Forces and potentials from energy bounds for ¹Σg⁺, ³Σu⁺ and ¹Σu⁺ in Li₂H₂⁶⁺ (line with spacings R, 2R and R, R = 1.25 bohr)

Two electrons move in the continuum around fixed nuclei: Li(1), H(1), H(2) and Li(2) lie on a line in that order, with spacings R, 2R and R, where R = 1.25. In atomic units Ĥ = h₁ + h₂ + 1/r₁₂, with h = −∇²/2 − 3/r_Li(1) − 1/r_H(1) − 1/r_H(2) − 3/r_Li(2). Energies omit the nuclear repulsion, 2·3/1.25 + 1/2.5 + 2·3/3.75 + 9/5 = 8.6. The point group is D∞h, of whose rotations about the z axis only multiples of 45° are used to sort the states. In each of the sectors ¹Σg⁺ (totally symmetric), ³Σu⁺ (transforming like z) and ¹Σu⁺, the levels are E₀ ≤ E₁ ≤ …, with each multiplet counted once. What does an enclosure of E₀ prove about the exact state?

Bounds are rounded outwards (lower ones and ρ down, upper ones up), and the factor 2λ + 2c − s is rounded up. Relative widths come from the printed numbers.

Certified lower bounds on the levels of h include −6.194 (1σg), −6.194 (1σu), −3.524 (2σg) and −3.304 (2σu). Their sums bound the levels of Ĥ, as the repulsion is positive. Bazley's projection, 1/r₁₂ ≥ (Q r₁₂ Q)⁻¹ with Q spanned by the pairs of 27 orbitals, restores part of it:

sector | some low configurations without repulsion | Bazley's E₀ ≥ | Bazley's E₁ ≥
¹Σg⁺ | (1σg)² −12.388, (1σu)² −12.388, 1σg 2σg −9.718 | −12.184 | −10.840
³Σu⁺ | 1σg 1σu −12.388, 1σu 2σg −9.718, 1σg 2σu −9.498 | −12.184 | −9.373
¹Σu⁺ | 1σg 1σu −12.388, 1σu 2σg −9.718, 1σg 2σu −9.498 | −10.840 | −9.371

A normalized ψ of K correlated Gaussians has λ = ⟨Ĥ⟩ and r = (Ĥ − λ)ψ. Even with half its kinetic energy, h is certified to stay above −14. So with T the electrons' kinetic energy and any s > 0, Ĥ + c ≥ (T + s)/2 for c = 28 + s/2. Given ρ ≤ E₁ and μ ≥ ⟨r|(Ĥ + c)⁻¹|r⟩, the weighted Temple inequality bounds λ − E₀ by ε = μ(ρ + c)/(ρ − λ). Where Bazley's bound on E₀ is closer, ε is the distance to that. The part χ of ψ orthogonal to the exact state lies above ρ and has ⟨χ|Ĥ − E₀|χ⟩ ≤ ε, so ‖χ‖² ≤ b = ε/(ρ − λ) and ⟨χ|T|χ⟩ ≤ τ = 2ε + (2λ + 2c − s)b. By hydrogen's inequality ⟨χ|1/r|χ⟩ ≤ ‖χ‖‖∇χ‖, its 1/r₁₂ is at most √(bτ), and its Σ1/r over both electrons twice that. For an operator A ≥ 0, √⟨A⟩ obeys the triangle inequality, so the exact mean lies between the two values (√⟨ψ|A|ψ⟩ ± √⟨χ|A|χ⟩)², once the larger is divided by 1 − b. Each step is rounded outwards, with μ covering the rounding of λ, and each ± has one more unit in its last digit for the rounding of the root before it.

¹Σg⁺ has ρ = −10.84, s = 5 and c = 30.5. Some smaller bases give:

K | λ | μ | ε | b | τ | √(T in ψ) ± √τ | exact T
16 | −12.1720 | 0.00227 | 0.0120 | 0.00901 | 0.310 | 2.984 ± 0.558 | [5.8, 12.7]
32 | −12.17284 | 0.000169 | 0.00250 | 0.00188 | 0.0646 | 2.984 ± 0.256 | [7.4, 10.6]
64 | −12.172906 | 9.73×10⁻⁶ | 0.000144 | 0.000109 | 0.00374 | 2.9844 ± 0.0613 | [8.54, 9.28]

At K = 128 (26 s), λ = −12.1729102 and μ = 8.25×10⁻⁷. Rounding up, ε = 0.0000122, b = 0.0000122/1.3329102 = 9.16×10⁻⁶, τ = 2·0.0000122 + 31.66·9.16×10⁻⁶ = 0.000315 and √(bτ) = 5.38×10⁻⁵.

A | mean in ψ | its root ± √(bound in χ) | exact mean | relative width
T | 8.90656 | 2.9844 ± 0.0179 | [8.80, 9.02] | 2.5%
1/r₁₂ | 0.204317 | 0.45201 ± 0.00735 | [0.197, 0.212] | 7.3%
Σ1/r_Li(1) | 3.17744 | 1.7825 ± 0.0105 | [3.139, 3.215] | 2.4%
Σ1/r_H(1) | 1.10957 | 1.0534 ± 0.0105 | [1.087, 1.132] | 4.1%

³Σu⁺ has ρ = −9.373, s = 10 and c = 33. Some smaller bases give:

K | λ | μ | ε | b | τ | √(T in ψ) ± √τ | exact T
16 | −12.1720 | 0.00213 | 0.0120 | 0.00429 | 0.160 | 2.984 ± 0.401 | [6.6, 11.6]
32 | −12.17283 | 0.000189 | 0.00160 | 0.000572 | 0.0214 | 2.984 ± 0.148 | [8.0, 9.9]
64 | −12.1729070 | 8.93×10⁻⁶ | 0.0000754 | 2.70×10⁻⁵ | 0.00101 | 2.9844 ± 0.0319 | [8.71, 9.10]

At K = 128 (25 s), λ = −12.17291024 and μ = 7.43×10⁻⁷. Rounding up, ε = 0.00000627, b = 0.00000627/2.79991024 = 2.24×10⁻⁶, τ = 2·0.00000627 + 31.66·2.24×10⁻⁶ = 8.35×10⁻⁵ and √(bτ) = 1.37×10⁻⁵.

A | mean in ψ | its root ± √(bound in χ) | exact mean | relative width
T | 8.906561 | 2.98439 ± 0.00915 | [8.85, 8.97] | 1.3%
1/r₁₂ | 0.204317 | 0.45201 ± 0.00372 | [0.2009, 0.2077] | 3.3%
Σ1/r_Li(1) | 3.177441 | 1.78254 ± 0.00525 | [3.158, 3.197] | 1.2%
Σ1/r_H(1) | 1.109570 | 1.05336 ± 0.00525 | [1.098, 1.121] | 2.1%

¹Σu⁺ has ρ = −9.371, s = 10 and c = 33. Some smaller bases give:

K | λ | μ | ε | b | τ | √(T in ψ) ± √τ | exact T
32 | −10.6813 | 0.000688 | 0.0125 | 0.00954 | 0.356 | 2.677 ± 0.598 | [4.3, 10.9]
64 | −10.68162 | 6.31×10⁻⁵ | 0.00114 | 0.000870 | 0.0325 | 2.677 ± 0.182 | [6.2, 8.2]
128 | −10.6816482 | 4.41×10⁻⁶ | 0.0000796 | 6.08×10⁻⁵ | 0.00227 | 2.6765 ± 0.0478 | [6.91, 7.43]

At K = 256 (91 s), λ = −10.68164975 and μ = 5.20×10⁻⁷. Rounding up, ε = 0.00000938, b = 0.00000938/1.31064975 = 7.16×10⁻⁶, τ = 2·0.00000938 + 34.64·7.16×10⁻⁶ = 0.000267 and √(bτ) = 4.38×10⁻⁵.

A | mean in ψ | its root ± √(bound in χ) | exact mean | relative width
T | 7.16373 | 2.6765 ± 0.0165 | [7.07, 7.26] | 2.7%
1/r₁₂ | 1.536951 | 1.23974 ± 0.00663 | [1.520, 1.554] | 2.2%
Σ1/r_Li(1) | 2.849334 | 1.68800 ± 0.00937 | [2.817, 2.882] | 2.3%
Σ1/r_H(1) | 1.143165 | 1.06919 ± 0.00937 | [1.123, 1.164] | 3.6%

The total energy E is E₀ ∈ [λ − ε, λ] plus the centres' own 8.6. The virial theorem gives the force on a uniform stretch, −R dE/dR = E + ⟨T⟩:

state | E | E + ⟨T⟩ | dE/dR | the frame tends to
¹Σg⁺ | [−3.5730, −3.5729] | [5.2270, 5.4471] | [−4.36, −4.18] | expand
³Σu⁺ | [−3.5730, −3.5729] | [5.2770, 5.3971] | [−4.318, −4.221] | expand
¹Σu⁺ | [−2.0817, −2.0816] | [4.9883, 5.1784] | [−4.15, −3.99] | expand

The exact means are ordered (with chains of overlapping ones in braces) as follows.
T: ¹Σu⁺ < {¹Σg⁺, ³Σu⁺}
1/r₁₂: {¹Σg⁺, ³Σu⁺} < ¹Σu⁺
Σ1/r_Li(1): ¹Σu⁺ < {¹Σg⁺, ³Σu⁺}
Σ1/r_H(1): {¹Σg⁺, ³Σu⁺, ¹Σu⁺}, where ³Σu⁺ lies below ¹Σu⁺